Weighted clusters for the transverse-field Ising ferromagnet on a bond-depleted diamond lattice, J = (−0.5, −0.4, −1), h = 1.5

Spins 1/2 with Pauli matrices X, Y, Z sit on an infinite diamond lattice with 1/4 of its bonds removed. Its 3D cell has eight sites (A1, A2, B1 to B4, C1, C2), and B4(1,0,0) is B4 shifted by (1,0,0) cells. Each cell's twelve bonds form three symmetry classes:
class 1, J₁ = −0.5: A1–B2, A1–B3, A2–B1, A2–B4 (making three-site paths)
class 2, J₂ = −0.4: A1–B1, A1–B4(1,0,0), A2–B2(0,−1,1), A2–B3(0,0,1) (making three-site paths)
class 3, J₃ = −1: B1–C1, B2–C2, B3–C2(1,0,0), B4–C1(0,1,0) (making three-site paths)
H = Σ J ZᵢZⱼ − h Σ Xᵢ counts each bond once, with h = 1.5. Bound the ground-state energy per site, e.

Bounds are rounded outwards (lower ones down, upper ones up), and a tiny safety margin can shift even round values. Gaps and percentages come from the printed numbers.

Let z₁, z₂, z₃ be the means of ⟨ZZ⟩ over each class and x(A), x(B), x(C) those of ⟨X⟩ over each letter's sites. Then e = −0.25 z₁ − 0.2 z₂ − 0.5 z₃ − 0.375 x(A) − 0.75 x(B) − 0.375 x(C). A site's X term anticommutes with its half of its bonds, of norm 0.9 at an A site, 0.95 at a B site and 1 at a C site. Their squares add, so e ≥ −(1/4)√(1.5² + 0.9²) − (1/2)√(1.5² + 0.95²) − (1/4)√(1.5² + 1²) ≥ −1.7758.

Any state bounds e from above. These repeat a unit along the given cell vectors, perhaps with commuting or disjoint gates on top, so that interval arithmetic can evaluate them on the infinite lattice.
optimized unit | repeated by | e ≤
eight unentangled spins | (1,0,0) (0,1,0) (0,0,1) | −1.5424
eight spins with 12 commuting gates exp(−iθSᶻSᶻ), one a bond, in local axes | (1,0,0) (0,1,0) (0,0,1) | −1.6102
one 16-site cluster | (1,1,0) (1,−1,1) (0,0,1) | −1.6033
one 16-site cluster joined by three 4-site gates | (1,1,0) (1,−1,1) (0,0,1) | −1.6164

For Anderson's cluster bound, spread one cell's total couplings, −2 for z₁, −1.6 for z₂, −4 for z₃, −3 for x(A), −6 for x(B) and −3 for x(C), over the matching terms in a cluster, to make an operator W. Averaged over its symmetry copies, ⟨W⟩ = 8e in the ground state, so e ≥ λ/8 for its lowest eigenvalue λ. The weights can be tuned, and other terms added with weights that cancel over equivalent places, since neither changes that average. These are five of 35 clusters tried with tuned weights, each the best trade-off of bound and simplicity in its size range, except IV, picked as a weaker contrast:
I, B1 with its three neighbours and two further sites: B1, A1, A2, C1, B2(0,−1,1), B4(0,−1,0)
II, B1 with its three neighbours and four further sites: B1, A1, A2, C1, B2(0,−1,1), B2, B4(0,−1,0), B4
III, C1 with its two neighbours and eight further sites: C1, B1, B4(0,−1,0), A1, A1(−1,−1,0), A2, A2(0,−1,0), B2(0,−1,1), B3(0,−1,1), B2, B3(−1,−1,0)
IV, A1 with its four neighbours and six further sites: A1, B1, B4(1,0,0), B2, B3, A2(0,0,−1), A2(0,1,−1), A2, A2(1,0,0), C1, C1(1,1,0)
V, B1 with its three neighbours and eight further sites: B1, A1, A2, C1, B2(0,−1,1), B2, B3, B3(0,0,1), B4(0,−1,0), B4, B4(1,0,0), C1(0,1,0)

The table has certified lower bounds on e, with the number of free weights in brackets. The gap is from a row's best bound to the best trial state's energy, relative to that energy's magnitude, 1.6164.
cluster | sites | bonds by class | equal weights | tuned weights | added pair terms | added three-site terms | gap | seconds
I | 6 | 1+2+2 | −1.7010 | −1.6449 (5) | −1.6442 (9) | −1.6442 (11) | 1.7% | 0.2
II | 8 | 3+2+2 | −1.6904 | −1.6384 (9) | −1.6375 (23) | −1.6375 (34) | 1.3% | 1
III | 11 | 4+4+2 | −1.7002 | −1.6371 (5) | −1.6369 (12) | not run | 1.3% | 1
IV | 11 | 4+4+2 | −1.7091 | −1.6551 (5) | −1.6532 (12) | not run | 2.3% | 2
V | 12 | 4+4+3 | −1.6981 | −1.6322 (17) | −1.6270 (72) | not run | 0.66% | 57
On V, tuned weights close 81% of the gap from −1.6981 and added pair terms 6.4%. The 8 sites of II beat the 11 of IV by 0.0157.

Number the sites of II from 1 to 8. Each row's terms share its weight evenly.
for | terms | equal weight | mean in a ground state of that W | tuned weight
z₁ | 1–3 | −2/3 | 0.310 | −1.5
z₁ | 2–6 | −2/3 | 0.258 | −0.2
z₁ | 3–8 | −2/3 | 0.266 | −0.3
z₂ | 1–2 | −0.8 | 0.341 | −1.2
z₂ | 3–5 | −0.8 | 0.310 | −0.4
z₃ | 1–4 | −2 | 0.530 | −2.9
z₃ | 4–7 | −2 | 0.519 | −1.1
x(A) | 2 | −1.5 | 0.911 | −0.9
x(A) | 3 | −1.5 | 0.881 | −2.1
x(B) | 1 | −1.2 | 0.754 | −5.5
x(B) | 5 | −1.2 | 0.948 | −0.1
x(B) | 6 | −1.2 | 0.964 | 0
x(B) | 7 | −1.2 | 0.826 | −0.3
x(B) | 8 | −1.2 | 0.962 | −0.1
x(C) | 4 | −3 | 0.772 | −3
Equal weights let x(B) be 0.754 on site 1 but 0.964 on the equivalent site 6. Tuning gives these two terms the weights −5.5 and 0, and both means become 0.881 in a mixture of the tuned W's lowest states. With these rounded weights, interval Cholesky factorization proves W ≥ −13.1088, so e ≥ −1.6386. The table's −1.6384 comes from a separate certificate, with the weights tuned to seven decimals.

That optimum still tells apart operators that the lattice makes equivalent. Added terms equalize the set below, the best of up to four tried, using two of the 14 further free weights.
added terms | mean beforehand | weight
Y₁Y₃ | −0.158 | −0.19
Y₂Y₆ | −0.162 | −0.05
Y₃Y₈ | −0.136 | 0.24
The 15 earlier weights are now −1.68, −0.21, −0.11, −1.16, −0.44, −2.91, −1.09, −0.86, −2.14, −5.51, −0.1, −0.03, −0.35, −0.01, −3. With this rounding, W ≥ −13.1041, so e ≥ −1.6381, a gain of 0.0005. The table's −1.6375 comes from a separate certificate, with all 23 free weights tuned to seven decimals.

The best lower bound is the table's entry for V with added pair terms, whose certificate isn't printed. So −1.6270 ≤ e ≤ −1.6164, which is 0.0740 to 0.0846 below the unentangled state's −1.5424. Quantum Monte Carlo on 1152 sites at temperature 1/10 gives an uncertified −1.6204 ± 0.0006.
uncertified mean | optimum of cluster V | best trial state | difference × coefficient in e
z₁ | 0.2368 | 0.1678 | 0.0173
z₂ | 0.2103 | 0.1175 | 0.0186
z₃ | 0.3674 | 0.3370 | 0.0152
x(A) | 0.9140 | 0.9549 | −0.0153
x(B) | 0.8962 | 0.9203 | −0.0181
x(C) | 0.8720 | 0.8911 | −0.0072
The last column adds up to 0.0105, which differs from cluster V's gap of 0.0106 owing to rounding.

Retuning cluster III, without added terms, at other values of h gives these bounds, beside some of its uncertified means:
h | e ≥ | x(A) | x(B) | x(C)
0 | −0.9501 | 0.00 | 0.00 | 0.00
0.5 | −1.0169 | 0.28 | 0.27 | 0.26
1 | −1.2368 | 0.68 | 0.64 | 0.62
2 | −2.0996 | 0.97 | 0.94 | 0.93
2.5 | −2.5788 | 0.98 | 0.96 | 0.96
3.5 | −3.5558 | 0.99 | 0.98 | 0.98
Used as a trial state at another h, the original ground state has energy e + (−0.25 x(A) − 0.5 x(B) − 0.25 x(C))(h − 1.5), which can't be below that row's bound. Since e ≤ −1.6164, h = 2.5 gives 0.25 x(A) + 0.5 x(B) + 0.25 x(C) ≤ (−2.5788 + 1.6164)/(−1) ≤ 0.963 and h = 1 gives 0.25 x(A) + 0.5 x(B) + 0.25 x(C) ≥ (−1.2368 + 1.6164)/0.5 ≥ 0.759.